A particle in a floor plan of six rectangles

A · ·
B C D
E · F

The columns are 2, 2 and 4 wide, and the rows, from the top, 2, 3 and 2 high. Bound the lowest eigenvalue λ of the continuum −∇² in the lettered region, with ψ = 0 on its walls. Is the five-point finite-difference eigenvalue a bound here?

Bounds are rounded outwards (lower ones down, upper ones up). Gaps and percentages come from the printed bounds.

Enlarging the region lowers λ, so the enclosing 8×7 box gives λ ≥ π²(1/64 + 1/49) ≥ 0.3556. Rounding it into a disc of the same area 40 also lowers it (Faber–Krahn), so λ ≥ 2.4048²π/40 ≥ 0.4542. Along a wall-to-wall chord of length ℓ, the kinetic energy is at least π²/ℓ² per unit probability. Summed over the axis-parallel chords through a point, 1/ℓ² is 1/64 + 1/49 = 113/3136 in B; 1/64 + 1/25 = 89/1600 in D; 1/25 + 1/16 = 41/400 in F; 1/64 + 1/9 = 73/576 in C; 1/49 + 1/4 = 53/196 in A and E. So λ ≥ 113π²/3136 ≥ 0.3556.

The inscribed 4×5 rectangle DF gives λ ≤ 41π²/400 ≤ 1.012. A better trial state mixes the normalized ground states of two rectangles, each extended by zero: u₁ on DF (4×5, level 1.012) and u₂ on BCD (8×3, level 1.251). Where they overlap, (∫uᵢuⱼ, ∫∇uᵢ·∇uⱼ) is (0.439, 0.242) for u₁u₂. These are rounded to the safe side, and ψ = 2u₁ + u₂ has ∫ψ² ≥ 6.756 and ∫|∇ψ|² ≤ 6.267, so λ ≤ 0.9277.

Hersch's method gives each shared edge its own number p, and adds p∫ψ² over that edge to the energy on one side and −p∫ψ² on the other, which changes nothing in total. Each rectangle then separates into intervals with these Robin coefficients at their ends (∞ at walls), and λ is at least the lowest rectangle's level. The table gives each interval's two coefficients and its ground state, with rounded constants and coordinates measured within the rectangle, and adds up the exact levels, each rounded down.

rectangle | x ends: ground state | y ends: ground state | level ≥
A | (∞, ∞): sin(πx/2) | (−1.3, ∞): sinh(1.28(2−y)) | 2.467 − 1.651 = 0.816
B | (∞, −0.28): sin(0.550x) | (1.3, 1.3): sin(0.713y + 0.50) | 0.302 + 0.508 = 0.810
C | (0.28, −0.5): cosh(0.538x + 0.58) | (∞, ∞): sin(πy/3) | −0.290 + 1.096 = 0.806
D | (0.5, ∞): sin(0.572(4−x)) | (0.37, ∞): sin(0.688(3−y)) | 0.327 + 0.473 = 0.800
E | (∞, ∞): sin(πx/2) | (∞, −1.3): sinh(1.28y) | 2.467 − 1.651 = 0.816
F | (∞, ∞): sin(πx/4) | (∞, −0.37): sin(0.430y) | 0.616 + 0.185 = 0.801

Hence λ ≥ 0.800, set by D. Subdividing tightens this. Each row below uses the optimal p on its grid for the lower bound, and Rayleigh–Ritz with piecewise biquadratic functions for the upper one. Graded parts grow as 1:3:5:… from both ends.

parts per side | numbers p | functions | lower | upper | gap/upper | time
1 | 5 | 11 | 0.802 | 0.880 | 8.9% | 8 ms
2 equal | 34 | 69 | 0.818 | 0.866 | 5.5% | 10 ms
4 equal | 164 | 329 | 0.837 | 0.860 | 2.7% | 30 ms
8 equal | 712 | 1425 | 0.8478 | 0.8578 | 1.2% | 80 ms
8 graded | 712 | 1425 | 0.8521 | 0.8569 | 0.56% | 70 ms
16 graded | 2960 | 5921 | 0.8553 | 0.8567 | 0.16% | 0.3 s

The certificate's 0.800 closes 86% of the gap between Faber–Krahn's 0.4542 and the upper bound 0.8567.

On a box, the five-point Laplacian always underestimates λ. On this region it gives, in floating point:

spacing | inner points | eigenvalue | verdict
1/2 | 127 | 0.8616 | too high
1/3 | 310 | 0.8609 | too high
1/4 | 573 | 0.8601 | too high
1/6 | 1339 | 0.8590 | too high
1/8 | 2425 | 0.8584 | too high
1/12 | 5557 | 0.8577 | too high
1/16 | 9969 | 0.8574 | too high

So it is not a lower bound here.